Casimir inequalities for a spin-½ Heisenberg strip with four sites, one square and two pentagons per cell

Each cell n ∈ ℤ has spins aₙ, bₙ, cₙ and dₙ of length ½ (ħ = 1), and

H = Σₙ [4 (aₙ·bₙ + aₙ·cₙ + cₙ·aₙ₊₁ + bₙ·dₙ + dₙ·aₙ₊₁) + bₙ·bₙ₊₁].

Bound the ground-state energy per cell, e, in exact rationals by adding angular momenta.

Bounds and percentage ranges are rounded outwards (lower ends down, upper ends up), but a fraction's decimal after ≈ is rounded to the nearest. The gap and percentages come from the printed bounds.

Averaged over n, let x = ⟨aₙ·bₙ⟩, y = ⟨aₙ·cₙ⟩, z = ⟨cₙ·aₙ₊₁⟩, u = ⟨bₙ·dₙ⟩, v = ⟨bₙ·bₙ₊₁⟩ and w = ⟨dₙ·aₙ₊₁⟩, so that e = 4x + 4y + 4z + 4u + v + 4w. A block here is two groups of spins, with one coupling inside each and one between them. The pairs in a group of total length A add up to [A(A + 1) − Σs(s + 1)]/2, and groups of lengths A ≥ B have a scalar product in [−B(A + 1), AB]. A block's lowest level is a linear inequality on the means, and a linear program combines these.

Single bonds give x ≥ −3/4, y ≥ −3/4, z ≥ −3/4, u ≥ −3/4, v ≥ −3/4 and w ≥ −3/4, so e ≥ −3 − 3 − 3 − 3 − 3/4 − 3 = −63/4 = −15.75.

Blocks of three spins:
- b₁·(a₁ + d₁) ≥ −½×(1 + 1), so x + u ≥ −1 (the last optimum had −3/2).
- b₂·(b₁ + a₂) ≥ −½×(1 + 1), so x + v ≥ −1 (was −3/2).
- c₁·(a₁ + a₂) ≥ −½×(1 + 1), so y + z ≥ −1 (was −3/2).
- a₂·(d₁ + c₂) ≥ −½×(1 + 1), so y + w ≥ −1 (was −3/2).
- a₂·(c₁ + d₁) ≥ −½×(1 + 1), so z + w ≥ −1 (was −3/2).
- b₁·(d₁ + b₂) ≥ −½×(1 + 1), so u + v ≥ −1 (was −3/2).
Then e = (7/2)(x + u) + (1/2)(x + v) + 2(y + z) + 2(y + w) + 2(z + w) + (1/2)(u + v) ≥ −7/2 − 1/2 − 2 − 2 − 2 − 1/2 = −21/2 = −10.5. An optimal point is x = −1/2, y = −1/2, z = −1/2, u = −1/2, v = −1/2, w = −1/2.

Blocks of four spins:
- b₁·(a₁ + d₁ + b₂) ≥ −½×(3/2 + 1), so x + u + v ≥ −5/4 (was −3/2).
- a₂·(c₁ + d₁ + c₂) ≥ −½×(3/2 + 1), so y + z + w ≥ −5/4 (was −3/2).
Then e = 3(x + u) + (x + u + v) + 4(y + z + w) ≥ −3 − 5/4 − 5 = −37/4 = −9.25. An optimal point is x = −1/4, y = −1/4, z = −3/4, u = −3/4, v = −1/4, w = −1/4. Such blocks of five or six gain nothing in x, y, z, u, v and w alone.

Bring in the uncoupled p = ⟨bₙ·aₙ₊₁⟩ and q = ⟨aₙ·aₙ₊₁⟩, which must cancel in the end:
- a₂·(c₁ + d₁ + b₂ + c₂) ≥ −½×(2 + 1), so x + y + z + w ≥ −3/2.
- With a₁ + b₁ of length 0 or 1, −2 a₂·(a₁ + b₁) + a₁·b₁ is at least 0 − 3/4 = −3/4 or −1 + 1/4 = −3/4, so x − 2p − 2q ≥ −3/4.
- (a₁ + c₁ + a₂)² ≥ 3/4 (spin ½ or more) puts its three pairs' sum at or above (3/4 − 3×3/4)/2, so y + z + q ≥ −3/4.
- (b₁ + d₁ + a₂)² ≥ 3/4 (spin ½ or more) puts its three pairs' sum at or above (3/4 − 3×3/4)/2, so u + w + p ≥ −3/4.
Then e = (4/3)(x + y + z + w) + (1/3)(x + u) + (x + u + v) + (4/3)(x − 2p − 2q) + (8/3)(y + z + q) + (8/3)(u + w + p) ≥ −2 − 1/3 − 5/4 − 1 − 2 − 2 = −103/12 ≈ −8.5833. An optimal point is x = −5/12, y = −1/4, z = −7/12, u = −7/12, v = −1/4, w = −1/4, p = 1/12, q = 1/12.

All two-group blocks of up to six among nine consecutive spins (ordered a₁, b₁, c₁, d₁, a₂, …), with 32 unknowns, give e ≥ −8.0837 from 28 inequalities, a separate certificate that is not printed. The uncoupled p and q were picked with hindsight, by trying subsets of the means in this program's certificate.

From above, take products of blocks in which two groups at full length are coupled to their least total spin. The projection theorem gives the moments, and a bond between blocks has their product. Periods of 1 and 2 cells were searched.
- Single spins, repeated every two cells: point a₁, d₁, a₂, b₂ up and b₁, c₁, c₂, d₂ down. Then x = (−1/4 + 1/4)/2 = 0, y = −1/4, z = −1/4, u = −1/4, v = −1/4 and w = (1/4 − 1/4)/2 = 0, so e ≤ −13/4 = −3.25.
- Pairs, repeated every cell: couple a₁ with c₁ to a singlet, so that ⟨a₁·c₁⟩ = −3/4; likewise b₁ with d₁. Then x = 0, y = −3/4, z = 0, u = −3/4, v = 0 and w = 0, so e ≤ −6.
- Up to five spins: nothing lower was found.

Numerically, locally translation-invariant density matrices on 11 spins certify e ≥ −7.212 (1 s for the best cluster tried), and a matrix-product state of bond dimension 32 certifies e ≤ −7.099 (1 s). The gap between the rational bounds −8.0837 (from all two-group blocks) and −6 is 2.08, about 29% of |e| ≈ 7.099. By the numerical bounds, the rational lower bound's own error is 41 to 48% of that gap.

The matrix-product state has x = −0.158, y = −0.269, z = −0.524, u = −0.673, v = −0.079, w = −0.131, p = 0.106 and q = 0.117 (uncertified). Its excess over −103/12 is the sum of each inequality's slack times its multiplier:

inequality | slack | multiplier | product
x + y + z + w ≥ −3/2 | 0.418 | 4/3 | 0.557
x + u ≥ −1 | 0.169 | 1/3 | 0.056
x + u + v ≥ −5/4 | 0.340 | 1 | 0.340
x − 2p − 2q ≥ −3/4 | 0.146 | 4/3 | 0.195
y + z + q ≥ −3/4 | 0.074 | 8/3 | 0.197
u + w + p ≥ −3/4 | 0.052 | 8/3 | 0.139

These products, from the rounded means, add up to 1.484.

With coupling J on the x, y, z, u and w bonds, e = Jx + Jy + Jz + Ju + v + Jw. Keep to coupled pairs. Other blocks then matter too:
- b₂·(b₁ + b₃) ≥ −½×(1 + 1), so v ≥ −1/2.
- b₂·(b₁ + d₂ + b₃) ≥ −½×(3/2 + 1), so u + 2v ≥ −5/4.

J | optimal x, y, z, u, v, w | e ≥
0 to 1/2 | −1/4, −1/4, −1/4, −1/4, −1/2, −3/4 | −1/2 − (7/4)J
1/2 to 8 | −1/4, −3/4, −1/4, −3/4, −1/4, −1/4 | −1/4 − (9/4)J